16 spin-polarized electrons on Haldane's sphere at 2l = 30 with Coulomb repulsion in the n = 1 level

N = 16 spin-polarized electrons share the 31 orbitals of one Landau level on a sphere, a finite shell with l = 15. That is the value 2l = (9/4) N − 6 of Jain's ν = 4/9 state. With n_m the number of pairs of angular momentum 2l − m (m odd), and Haldane's pseudopotentials V_m as coefficients,
H = 0.454 n₁ + 0.3531 n₃ + 0.2645 n₅ + 0.2244 n₇ + 0.2004 n₉ + 0.1841 n₁₁ + 0.1725 n₁₃ + 0.1637 n₁₅ + 0.1571 n₁₇ + 0.1519 n₁₉ + 0.148 n₂₁ + 0.145 n₂₃ + 0.1429 n₂₅ + 0.1414 n₂₇ + 0.1407 n₂₉.
These are the rounded values for 1/r (in units of e²/εℓ) in the n = 1 Landau level, with r the chord in magnetic lengths ℓ and radius √14. There is no neutralizing background. Bound the ground-state energy E.

Bounds are rounded outwards (lower ones down, upper ones up), and the certificate's constant down. Gaps come from the printed numbers.

The 15 numbers n_m ≥ 0 sum to 120. Spread evenly over the pair states they give 29.125, the mean energy of all 3.0×10⁸ states. The occupations 0001111111100000000011111111000 of the L_z orbitals give E ≤ 28.150. An unrestricted determinant (0.5 s) gives E ≤ 28.096. Gaps to the best upper bound are given as shares of the 1.029 gained below that mean.

Minimizing ⟨H⟩ over mean n_m, under conditions that every state obeys, bounds E from below. The rank-k density multipole has the square G_k = 16 + 2 Σ R_k(m) n_m ≥ 0, where the 6j symbol in R_k(m) = 31(−1)^m{15 15 30−m; 15 15 k} makes it a polynomial in x = (30 − m)(31 − m)/480 − 1: R₁ = x, R₂ = (480 x² + x − 160)/319. The 15 holes form h_m = n_m − (1/31) w_m ≥ 0 pairs in a channel of w_m states, so n₁ ≥ 59/31, n₃ ≥ 55/31, n₅ ≥ 51/31 and so on.
With G₁ alone, the minimum 23.714 has n₉ ≈ 99.51 and n₁₁ = 840/41, where R₁ ≈ −0.038, −0.208 and G₁ = 0. Dually, with rounded multipliers, every V_m ≥ 0.2039 + 0.0954 R₁, and Σ R_k n_m ≥ −8, so E ≥ 120·0.2039 − 8·0.0954 ≥ 23.704.
With G₁ and G₂ alone, the minimum 25.943 has n₅ ≈ 36.31, n₇ ≈ 54.53 and n₂₉ ≈ 29.16, where R₂ ≈ −0.312, −0.467, 0.988 and G₁ = G₂ = 0. Dually, again with rounded multipliers, every V_m ≥ 0.2302 + 0.1501 R₁ + 0.0607 R₂, so E ≥ 120·0.2302 − 8·0.2108 ≥ 25.937.
With G₁, …, G₃ alone, the minimum 27.282 has n₁ ≈ 7.43, n₅ ≈ 58.52, n₁₇ ≈ 42.49 and n₁₉ ≈ 11.57, where R₃ ≈ 0.136, −0.426, 0.337, 0.139 and G₁ = G₂ = G₃ = 0.
With G₁, …, G₄ alone, the minimum 27.462 has n₁ ≈ 10.01, n₅ ≈ 50.71, n₁₃ ≈ 2.75, n₁₅ ≈ 46.77 and n₂₉ ≈ 9.76, where R₄ ≈ −0.174, −0.042, −0.034, −0.286, 0.958 and G₁ = G₂ = G₃ = G₄ = 0.
Each row gives the bound, and the multipole that its minimum violates most, both from unrounded n_m.
conditions | E ≥ | gap | worst multipole | time
G_k, k ≤ 1 | 23.714 | 426% | G₂ = −101 | <1 ms
G_k, k ≤ 2 | 25.943 | 209% | G₃ = −96 | <1 ms
G_k, k ≤ 3 | 27.282 | 79% | G₄ = −37 | 2 ms
G_k, k ≤ 4 | 27.462 | 62% | G₇ = −35 | 3 ms
G_k, k ≤ 5 | 27.462 | 62% | G₇ = −35 | 3 ms
G_k, k ≤ 6 | 27.462 | 62% | G₇ = −35 | 3 ms
G_k, k ≤ 8 | 27.489 | 59% | G₉ = −40 | 4 ms
G_k, k ≤ 10 | 27.541 | 54% | G₁₆ = −12 | 7 ms
G_k, k ≤ 12 | 27.541 | 54% | G₁₆ = −12 | 10 ms
G_k, k ≤ 16 | 27.566 | 52% | G₁₇ = −1.6 | 20 ms
G_k, k ≤ 20 | 27.567 | 51% | G₂₈ = −0.010 | 30 ms
G_k, k ≤ 28 | 27.567 | 51% | all ≥ 0 | 40 ms
all G_k, holes | 27.576 | 51% | all ≥ 0 | 70 ms
Onsager's choice, subtracting the potential's own multipole expansion, gives 26.171 (gap 187%).

A rounded certificate for the full linear program subtracts
0.09455 G₁ + 0.05166 G₂ + 0.02086 G₃ + 0.00662 G₇ + 0.0042 G₈ + 0.00381 G₉ + 0.00114 G₁₄ + 0.00117 G₁₅ + 0.00149 G₁₆ + 0.0005 G₁₇ + 0.00068 h₁₃ + 0.00584 h₂₅ + 0.016 h₂₇ + 0.02284 h₂₉
from H, leaving the constant −2.967337 and pair energies ≥ 0.254520. So E ≥ 120·0.254520 − 2.967337 ≥ 27.575. The best trial state's excess of 0.521 over that sits, by unrounded values, in G₂ (24%), G₁ (17%), G₃ (16%), G₇ (10%), G₉ (8%) and G₈ (7%), with the other 18% in smaller terms. The unrounded certificate, which isn't printed, proves the stronger 27.576.

For cubic O, O†O + OO† has no three-body part, so it constrains the n_m too. Its positivity for O = a†a†a† (T1: 41 blocks up to 5×5, 90 ms) gives 27.721 (gap 36%). Adding O = a†a†a (T2: 45 blocks up to 15×15, 0.2 s) gives 27.810 (gap 28%). In all, 27.810 ≤ E ≤ 28.096, with the lower bound from the run with T2, whose own certificate isn't printed.

The mean n_m for m ≤ 19 at each optimum, and the structure factor from all the unrounded n_m (uncertified):
m | x | spread evenly | linear program | + T1, T2 | best trial
1 | 0.81 | 15.23 | 11.20 | 10.96 | 11.74
3 | 0.58 | 14.19 | 3.21 | 9.55 | 12.19
5 | 0.35 | 13.16 | 32.50 | 20.00 | 15.12
7 | 0.15 | 12.13 | 10.25 | 15.52 | 14.97
9 | −0.04 | 11.10 | 13.06 | 11.10 | 12.18
11 | −0.21 | 10.06 | 5.17 | 8.07 | 9.34
13 | −0.36 | 9.03 | 1.13 | 6.99 | 8.05
15 | −0.50 | 8.00 | 10.79 | 7.29 | 7.58
17 | −0.62 | 6.97 | 7.63 | 7.86 | 7.14
19 | −0.73 | 5.94 | 10.75 | 7.63 | 6.41
G_k/16 for k = 1, …, 12, linear program: 0, 0, 0, 0.14, 2.76, 0.48, 0, 0, 0, 0.85, 1.48, 1.97.
+ T1, T2: 0.00, 0.04, 0.12, 0.61, 1.62, 0.52, 0.36, 0.37, 0.55, 0.78, 0.89, 0.83.
Best trial: 0.06, 0.15, 0.25, 0.76, 1.02, 0.51, 0.51, 0.58, 0.66, 0.63, 0.62, 0.63.

Adding ⟨H⟩ ≤ 28.097 (just above the upper bound) and extremizing each quantity proves that every ground state has 6.33 ≤ ⟨n₁⟩ ≤ 15.14, 6.41 ≤ ⟨n₃⟩ ≤ 23.86, 0.75 ≤ ⟨G₅⟩ ≤ 30.94 and G₁ ≤ 3.17. As L(L + 1) = 240 G₁, its angular momentum is L ≤ 27, out of a possible 120.